Quantum free energy of scalar vibrations on the stacked trellis lattice at T = 1/4

The infinite stacked trellis lattice has sites A and B in each cell (r₁,r₂,r₃). The bonds are A–A(1,0,0), A–A(0,0,1), A–B, A–B(−1,0,0), A–B(0,−1,0), B–B(1,0,0), B–B(0,0,1) and their translates, where a bare letter means cell 0. Each site has one displacement u, with mass 1 and a pinning energy (1/2)u². Bonds have energy ½κ(u − u′)², with κ = 1 on every bond. With ħ and Boltzmann's constant 1, bound W, the excess of the quantum over the classical free energy per mode.

Bounds are rounded outwards (lower ones down, upper ones up), and the gaps between them come from the printed numbers.

W is the mean of g = T ln(sinh y/y), y = 2√x, over the eigenvalues x = ω² of D, the matrix of force constants. As a sum of T ln(1 + x/ν²) over Matsubara frequencies ν, g(x) has derivatives of alternating sign. The largest absolute row sum of D is 15, so x ≤ 15, and pinning gives x ≥ 1.

Summing the squares in a row of Dᵏ gives the diagonal of D²ᵏ.
D²: 8² + 7×1² = 71; D⁴: 71² + 3×16² + 2×15² + 2×14² + 14×2² + 8×1² = 6715; D⁶: 674² + 2×210² + 209² + 2×186² + 2×161² + 2×48² + 2×46² + 4×45² + 2×44² + 4×42² + 2×24² + 6×21² + 8×6² + 30×3² + 2² + 8×1² = 739427.

For k = 0, 1, …, the moments mₖ = ⟨xᵏ⟩ begin 1, 8, 71, 674, 6715, 69428, 739427, 8068936. The means of (15 − x)xᵏ begin 7, 49, 391, 3395, 31297, 301993. Those of (x − 1)xᵏ begin 7, 63, 603, 6041, 62713, 669999, and with both factors 42, 342, 3004, 27902.

A Gauss, Radau or Lobatto rule replaces the spectrum by a few weighted nodes with the same moments up to order K, fixing none, one or both ends of x's range as nodes. The others are the roots of a polynomial that is orthogonal under the weight which vanishes at those ends. The rule integrates a Hermite interpolant of g, whose remainder has one sign, so rules with a node at 1 give lower bounds and the others upper bounds.
K = 1: Lobatto gives (1/2) g(1) + (1/2) g(15) ≈ 0.074 + 0.626, so W ≥ 0.700.
   Gauss gives g(8), so W ≤ 0.808.
K = 2: Radau gives (1/8) g(1) + (7/8) g(9) ≈ 0.0186 + 0.7689, so W ≥ 0.787.
   Radau gives (7/8) g(7) + (1/8) g(15) ≈ 0.6414 + 0.1564, so W ≤ 0.798.
K = 3: Lobatto gives (2/25) g(1) + (343/400) g(57/7) + (1/16) g(15) ≈ 0.0119 + 0.7015 + 0.0782, so W ≥ 0.7916.
   Gauss, from the roots of 7x² − 106x + 351, gives 0.42005 g((53 − 4√22)/7) + 0.57995 g((53 + 4√22)/7) ≈ 0.23555 + 0.55873, so W ≤ 0.7943.
K = 4: Radau, from the roots of 126x² − 2149x + 8487, gives (241/6464) g(1) + 0.53470 g(6.2113) + 0.42802 g(10.844) ≈ 0.00555 + 0.35891 + 0.42887, so W ≥ 0.79333.
   Radau, from the roots of 168x² − 2303x + 6737, gives 0.30695 g(4.2315) + 0.66893 g(9.4768) + (241/9992) g(15) ≈ 0.15396 + 0.60976 + 0.03018, so W ≤ 0.79390.
K = 5: Lobatto, from the roots of 2301x² − 36129x + 129617, gives 0.02736 g(1) + 0.426544 g(5.54789) + 0.533429 g(10.1535) + 0.012669 g(15) ≈ 0.00407 + 0.26315 + 0.51045 + 0.01585, so W ≥ 0.79352.
   Gauss, from the roots of 241x³ − 5390x² + 36071x − 68312, gives 0.15954 g(3.220) + 0.56731 g(7.672) + 0.27315 g(11.473) ≈ 0.06450 + 0.44457 + 0.28463, so W ≤ 0.79370.
K = 6: Radau, from the roots of 18695x³ − 459802x² + 3509093x − 8106964, gives 0.015823 g(1) + 0.2423531 g(4.357341) + 0.5415705 g(8.424772) + 0.2002534 g(11.81281) ≈ 0.0023545 + 0.1243506 + 0.4539985 + 0.2129227, so W ≥ 0.793626.
   Radau, from the roots of 36689x³ − 764974x² + 4729403x − 8170724, gives 0.1231151 g(2.89515) + 0.5040037 g(7.06087) + 0.3673735 g(10.89421) + 0.005507667 g(15) ≈ 0.045679 + 0.371811 + 0.369290 + 0.006892, so W ≤ 0.793672.

Gaps are relative to the last row's midpoint, W ≈ 0.794, and K = 9 is skipped.
K | W ≥ | W ≤ | gap/W
6 | 0.793626 | 0.793672 | 0.0058%
7 | 0.793640 | 0.793656 | 0.0020%
8 | 0.7936486 | 0.7936529 | 0.00054%
10 | 0.79365054 | 0.79365097 | 5.4×10⁻⁵%
These rules and 16 exact moments took 0.08 s. The Wigner–Kirkwood series begins 4/3 − 71/45 + 10784/2835 − 10744/945 ≈ −7.810, with growing terms. At K = 8, knowing only x ≤ 30 gives W ≤ 0.7936541, and having no ceiling W ≤ 0.7936553, which multiply the gap by 1.3 and 1.6. A floor of 0 in place of 1 gives W ≥ 0.7936459, which multiplies it by 1.6.

The derivatives of √x and ln x alternate too, so the K = 10 rules put the zero-point energy per mode at 1.391169 ≤ ⟨ω⟩/2 ≤ 1.391184. Applied to T ln(2 sinh y), which includes the classical T ln(ω/T), they give the whole free energy per mode, 1.391114 ≤ f ≤ 1.391134.